Free energy of the three-state Potts ferromagnet in a field on the kagome lattice

The infinite kagome lattice has sites A, B and C in each cell (x,y). The bonds are A–B, A–B(−1,0), A–C, A–C(0,−1), B–C, B–C(1,−1) and their translates, where a bare letter means cell 0. Each site has a colour a, b or c. δᵢⱼ is 1 for equal colours, uᵢ is 1 for colour a, and both are otherwise 0. The Boltzmann weight has a factor 2^δᵢⱼ for each bond and (2/3)^uᵢ for each site. Z sums these weights on a box of N sites with free boundaries. Bound p = lim (ln Z)/N, which is −βf per site.

Bounds are rounded outwards (lower ones down, upper ones up). Gaps and percentages come from the printed numbers.

Give the states a, b, c independent probabilities (1/14, 17/21, 5/42) on every site. By Gibbs–Bogoliubov, p is at least any state's entropy plus its mean log weight, here 0.6129 + (85/63) ln 2 + (1/14) ln(2/3), so p ≥ 1.5191.

Order the sites by y, then x, then letter, and write the weight as a product of one factor W per site, which depends on that site and on a few earlier ones, its shield. Summing over the last site turns its W into a number R(shield), and so on backwards, so each site multiplies Z by between min R and max R. Moving a positive factor from some sites in one W to their translates in another leaves p unchanged, and can make R more even. Each site is numbered 0, and its shield 1, 2, … is the first k of its list.
A: B(−1,0), C(0,−1), C(1,−1), C(−1,0), C(2,−1), C(−2,0), C(3,−1)
B: A, C(1,−1), C(2,−1), C(−1,0), C(3,−1), C(−2,0), C(4,−1)
C: B, A, C(−1,0), C(2,−1), C(−2,0), C(1,−1), C(3,−1)
Shield states are listed up to exchanging b and c.

With nothing moved, only the sites that interact with site 0 matter.
A: W = 2^(δ₀₁ + δ₀₂) · (2/3)^u₀, so R(aa) = R(bc) = 8/3 + 2 = 14/3, R(ab) = R(ba) = 4/3 + 2 + 1 = 13/3, R(bb) = 2/3 + 4 + 1 = 17/3.
B: W = 2^(δ₀₁ + δ₀₂) · (2/3)^u₀, so R(aa) = R(bc) = 8/3 + 2 = 14/3, R(ab) = R(ba) = 4/3 + 2 + 1 = 13/3, R(bb) = 2/3 + 4 + 1 = 17/3.
C: W = 2^(δ₀₁ + δ₀₂) · (2/3)^u₀, so R(aa) = R(bc) = 8/3 + 2 = 14/3, R(ab) = R(ba) = 4/3 + 2 + 1 = 13/3, R(bb) = 2/3 + 4 + 1 = 17/3.
Hence 13/3 × 13/3 × 13/3 ≤ e^(3p) ≤ 17/3 × 17/3 × 17/3, and 1.466 ≤ p ≤ 1.735.

At k = 2, move factors from 1,2 of A to 0,2 of B; 1,2 of C to 0,1 of B; 1 of A to 0 of B; 2 of A to 0 of C; 1 of B to 0 of A; 2 of B to 0 of C and 1 of C to 0 of B.
A: W = 2^(δ₀₁ + δ₀₂) · (2/3)^u₀ · (5/6)^δ₁₂ · (9/8)^(u₁ + u₂) · (7/8)^u₀, so R(aa) = 315/128 + 2×135/128 = 585/128, R(ab) = R(ba) = 21/16 + 9/4 + 9/8 = 75/16, R(bb) = 35/72 + 10/3 + 5/6 = 335/72, R(bc) = 7/12 + 2×2 = 55/12.
B: W = 2^(δ₀₁ + δ₀₂) · (2/3)^u₀ · (6/5)^δ₀₂ · (7/6)^(−u₀ + u₂ + δ₀₁) · (8/9)^u₀ · (8/7)^u₁, so R(aa) = 512/135 + 2×4/3 = 872/135, R(ab) = 256/189 + 96/35 + 8/7 = 4952/945, R(ba) = 64/45 + 49/18 + 7/6 = 239/45, R(bb) = 32/63 + 28/5 + 1 = 2239/315, R(bc) = 32/63 + 7/3 + 12/5 = 1651/315.
C: W = 2^(δ₀₁ + δ₀₂) · (2/3)^u₀ · (6/7)^(u₀ − u₁ + δ₁₂) · (8/9)^u₀, so R(aa) = 128/63 + 2 = 254/63, R(ab) = 32/27 + 7/3 + 7/6 = 253/54, R(ba) = 64/63 + 2 + 1 = 253/63, R(bb) = 64/147 + 24/7 + 6/7 = 694/147, R(bc) = 32/63 + 2×2 = 284/63.
Hence 585/128 × 4952/945 × 253/63 ≤ e^(3p) ≤ 75/16 × 2239/315 × 694/147, and 1.522 ≤ p ≤ 1.687.

Next, arbitrary moved factors are optimized for each side separately, the lower one by a local search. The upper bound is then the Markov entropy decomposition, which replaces the entropy per site by that of a site given its shield. Gaps are relative to Δ = p − 1.4256, the gain over uniformly random states, which is 0.188 at the midpoint of the best bounds.
k | shield states | p ≥ | p ≤ | gap/Δ | time
2 | 15 | 1.576 | 1.669 | 49% | 0.1 s
3 | 42 | 1.602 | 1.625 | 12% | 0.2 s
4 | 123 | 1.607 | 1.621 | 7.4% | 0.3 s
5 | 366 | 1.6112 | 1.6164 | 2.8% | 0.4 s
6 | 1,095 | 1.6123 | 1.6147 | 1.3% | 6 s
7 | 3,282 | 1.61317 | 1.61379 | 0.33% | 12 s

Adding C(1,−1) for A, C(2,−1) for B and C(−1,0) for C at k = 3 divides the gap by 4.0, while adding C(−1,0) for A, C(−1,0) for B and C(2,−1) for C at k = 4 removes 39% of it. The Bethe approximation, 1.5925, lies 11% of Δ below the best lower bound. At k = 5, the upper bound is 1.735 with nothing moved, 1.7002 with one-site factors, 1.6171 with pairs, 1.6165 with triples and 1.6164 with four-site factors, as with all factors.

The local distribution that attains the k = 7 upper bound has, uncertified, ⟨δᵢⱼ⟩ = 0.607 and ⟨uᵢ⟩ = 0.120, against 0.675 and 0.071 in the product state. With the weight (2/3)^(uᵢ) changed to w^(uᵢ), w = 20/33 gives p ≤ 1.60339 and w = 11/15 gives p ≤ 1.62641. As p is convex in ln w, with slope ⟨uᵢ⟩, chords to p ≥ 1.61317 prove 0.102 ≤ ⟨uᵢ⟩ ≤ 0.139, averaged over sites.